A particle in a convex triangle

The vertices are A(0, 0), B(4, 0) and C(1, 2). Bound the lowest eigenvalue λ of the continuum −∇² with hard walls.

Bounds are rounded outwards (lower ones down, upper ones up), and mean energies are rounded up. Gaps come from the printed bounds.

Each side has a linear function d that vanishes on it, and a point's distance from it is d/|∇d|.

side | function | length | value at (5/4, 3/4) | length/distance
AB | d₁ = y | 4 | 3/4 | 16/3
BC | d₂ = 8 − 2x − 3y | √13 | 13/4 | 4
CA | d₃ = 2x − y | √5 | 7/4 | 20/7

The area is S = 4, the perimeter P = 9.8416, and the last column adds up to Q = 12.190. As 4d₁ + d₂ + d₃ = 8, the inradius is R ≤ 8/(4 + √13 + √5) ≤ 0.8129. With j = 2.4048255… the first zero of J₀, the classical inequalities for convex regions give:

name | inequality | bound
Hersch | λ ≥ (π/2R)² | 3.733
Makai | λ ≥ (πP/4S)² | 3.734
Faber–Krahn | λ ≥ πj²/S | 4.542
Pólya–Szegő | λ ≤ j²Q/2S | 8.813
Pólya | λ ≤ (πP/2S)² | 14.94

Next, |∇ψ|² = (1/5)(∂xψ − 2∂yψ)² + (1/5)(2∂xψ + ∂yψ)². The longest chords in these directions are 1×(1, −2) (between C and (2, 0)) and (8/7)×(2, 1) (between A and (16/7, 8/7)). On a chord t×v, the squared derivative along v costs at least π²/t², so λ ≥ π²(1/5 + 49/320) ≥ 3.485.

Barta's bound is the infimum of −∇²φ/φ for a positive φ. With φ = d₁ d₂ d₃ that ratio is

6/(d₁d₂) + 2/(d₁d₃) + 2/(d₂d₃).

Exact Bernstein coefficients on 16 triangles show it to be at least 4.2. At (1.3, 0.9), where d = (0.9, 2.7, 1.7), it is 4.212. This bound is below Faber–Krahn's.

Crouzeix–Raviart elements prove λ₂ ≥ 12.1, so Temple's bound is mean − variance/(12.1 − mean). The trial states are d₁d₂d₃ times a polynomial. The mean energy and variance below belong to the polynomial that is best for Temple, and Rayleigh's upper bound has its own.

degree | terms | mean | variance | Temple | Rayleigh | gap/Rayleigh | time
0 | 1 | 7.438 | 37.0 | no bound | 7.438 | – | 6 ms
1 | 3 | 6.642 | 12.724 | 4.310 | 6.638 | 35% | 8 ms
2 | 6 | 6.617 | 3.153 | 6.041 | 6.436 | 6.1% | 10 ms
4 | 15 | 6.366 | 0.21 | 6.329 | 6.346 | 0.27% | 20 ms
6 | 28 | 6.34386 | 0.0037 | 6.34321 | 6.34369 | 0.0076% | 30 ms
8 | 45 | 6.343668 | 0.000461 | 6.343587 | 6.343666 | 0.0012% | 50 ms

Lehmann–Goerisch with 361 quintic finite-element functions gives 6.343665 ≤ λ ≤ 6.343666.